Local energies for Rydberg atoms with blockade on an open ladder of three rungs

The bonds ⟨ij⟩ are 1–2, 1–3, 2–4, 3–4, 3–5, 4–6, 5–6. Each atom is 0 or 1 (excited, at energy δ), and bonded atoms are never both excited. Each allowed flip has amplitude −g. Enclose the lowest eigenvalue E₀ for
  (a) g = 2; δ = −1
  (b) g = 3; δ = −1

Bounds are rounded outwards (lower ones down, upper ones up). Percentages come from the rounded numbers as printed.

(a) No off-diagonal element is positive, so by Perron–Frobenius some ground state is nonnegative and has every symmetry. Up to the site permutations (1 5)(2 6) and (1 2)(3 4)(5 6), the amplitudes (with their weights) are ψ₁ on 000000 (1), ψ₂ on 100000 (4), ψ₃ on 001000 (2), ψ₄ on 100100 (4), ψ₅ on 100010 (2), ψ₆ on 100001 (2), ψ₇ on 100110 (2). The weight w counts the configurations that share an amplitude. H is symmetric for the squared norm Σ wψ², and ⟨H⟩ = Σ wψ(Hψ)/Σ wψ². On the amplitudes, H acts as
  (Hψ)₁ = −8ψ₂ − 4ψ₃
  (Hψ)₂ = −2ψ₁ − ψ₂ − 2ψ₄ − 2ψ₅ − 2ψ₆
  (Hψ)₃ = −2ψ₁ − ψ₃ − 4ψ₄
  (Hψ)₄ = −2ψ₂ − 2ψ₃ − 2ψ₄ − 2ψ₇
  (Hψ)₅ = −4ψ₂ − 2ψ₅ − 2ψ₇
  (Hψ)₆ = −4ψ₂ − 2ψ₆
  (Hψ)₇ = −4ψ₄ − 2ψ₅ − 3ψ₇
The row sums are −12, −9, −7, −8, −8, −6, −9, so E₀ ≥ −12 (Gershgorin).

For any positive ψ, the lowest level is a weighted average of the entry-by-entry ratios Hψ/ψ, as the overlap of ψ with that nonnegative ground state shows. So the least ratio is a lower bound (Barta), while ⟨H⟩ is an upper bound. ψ = (4, 3, 3, 3, 3, 2, 3) gives Hψ = (−36, −27, −23, −24, −24, −16, −27), with ratios of about −9, −9, −7.67, −8, −8, −8, −9. The least gives E₀ ≥ −9, and ⟨H⟩ = (−144 − 324 − 138 − 288 − 144 − 64 − 162)/(16 + 36 + 18 + 36 + 18 + 8 + 18) = −632/75 ≤ −8.4266.

ψ = (20, 15, 13, 13, 14, 10, 15) gives Hψ = (−172, −129, −105, −112, −118, −80, −125), with ratios of about −8.6, −8.6, −8.08, −8.62, −8.43, −8, −8.33. The least gives E₀ ≥ −112/13 ≥ −8.6154, and ⟨H⟩ = (−3440 − 7740 − 2730 − 5824 − 3304 − 1600 − 3750)/(400 + 900 + 338 + 676 + 392 + 200 + 450) = −7097/839 ≤ −8.4588.

ψ = (88, 66, 54, 57, 61, 41, 64) gives Hψ = (−744, −560, −458, −482, −514, −346, −542), with ratios of about −8.45, −8.48, −8.48, −8.46, −8.43, −8.44, −8.47. The least gives E₀ ≥ −280/33 ≥ −8.4849, and ⟨H⟩ = (−65472 − 147840 − 49464 − 109896 − 62708 − 28372 − 69376)/(7744 + 17424 + 5832 + 12996 + 7442 + 3362 + 8192) ≤ −8.4634.

Hence −8.4849 ≤ E₀ ≤ −8.4634, a gap of 0.39% of the trial energy's depth below the best unsymmetrized configuration (at −3). Numerically (uncertified) E₀ ≈ −8.4635, so the lower bound has over 99% of the slack.

(b) Now
  (Hψ)₁ = −12ψ₂ − 6ψ₃
  (Hψ)₂ = −3ψ₁ − ψ₂ − 3ψ₄ − 3ψ₅ − 3ψ₆
  (Hψ)₃ = −3ψ₁ − ψ₃ − 6ψ₄
  (Hψ)₄ = −3ψ₂ − 3ψ₃ − 2ψ₄ − 3ψ₇
  (Hψ)₅ = −6ψ₂ − 2ψ₅ − 3ψ₇
  (Hψ)₆ = −6ψ₂ − 2ψ₆
  (Hψ)₇ = −6ψ₄ − 3ψ₅ − 3ψ₇
The row sums are −18, −13, −10, −11, −11, −8, −12, so E₀ ≥ −18.

ψ = (6, 4, 3, 3, 3, 3, 3) gives Hψ = (−66, −49, −39, −36, −39, −30, −36), with ratios −11, −12.25, −13, −12, −13, −10, −12. The least gives E₀ ≥ −13, and ⟨H⟩ = (−396 − 784 − 234 − 432 − 234 − 180 − 216)/(36 + 64 + 18 + 36 + 18 + 18 + 18) = −619/52 ≤ −11.9038.

ψ = (14, 10, 8, 8, 9, 6, 9) gives Hψ = (−168, −121, −98, −97, −105, −72, −102), with ratios of about −12, −12.1, −12.25, −12.125, −11.67, −12, −11.33. The least gives E₀ ≥ −49/4 = −12.25, and ⟨H⟩ = (−2352 − 4840 − 1568 − 3104 − 1890 − 864 − 1836)/(196 + 400 + 128 + 256 + 162 + 72 + 162) = −8227/688 ≤ −11.9578.

ψ = (55, 39, 32, 31, 33, 24, 32) gives Hψ = (−660, −468, −383, −371, −396, −282, −381), with ratios of about −12, −12, −11.97, −11.97, −12, −11.75, −11.91. The least gives E₀ ≥ −12, and ⟨H⟩ = (−36300 − 73008 − 24512 − 46004 − 26136 − 13536 − 24384)/(3025 + 6084 + 2048 + 3844 + 2178 + 1152 + 2048) ≤ −11.9672.

Hence −12 ≤ E₀ ≤ −11.9672, a gap of 0.37% of the trial energy's depth below the best unsymmetrized configuration (at −3). Numerically E₀ ≈ −11.9676, so the lower bound has 99% of the slack.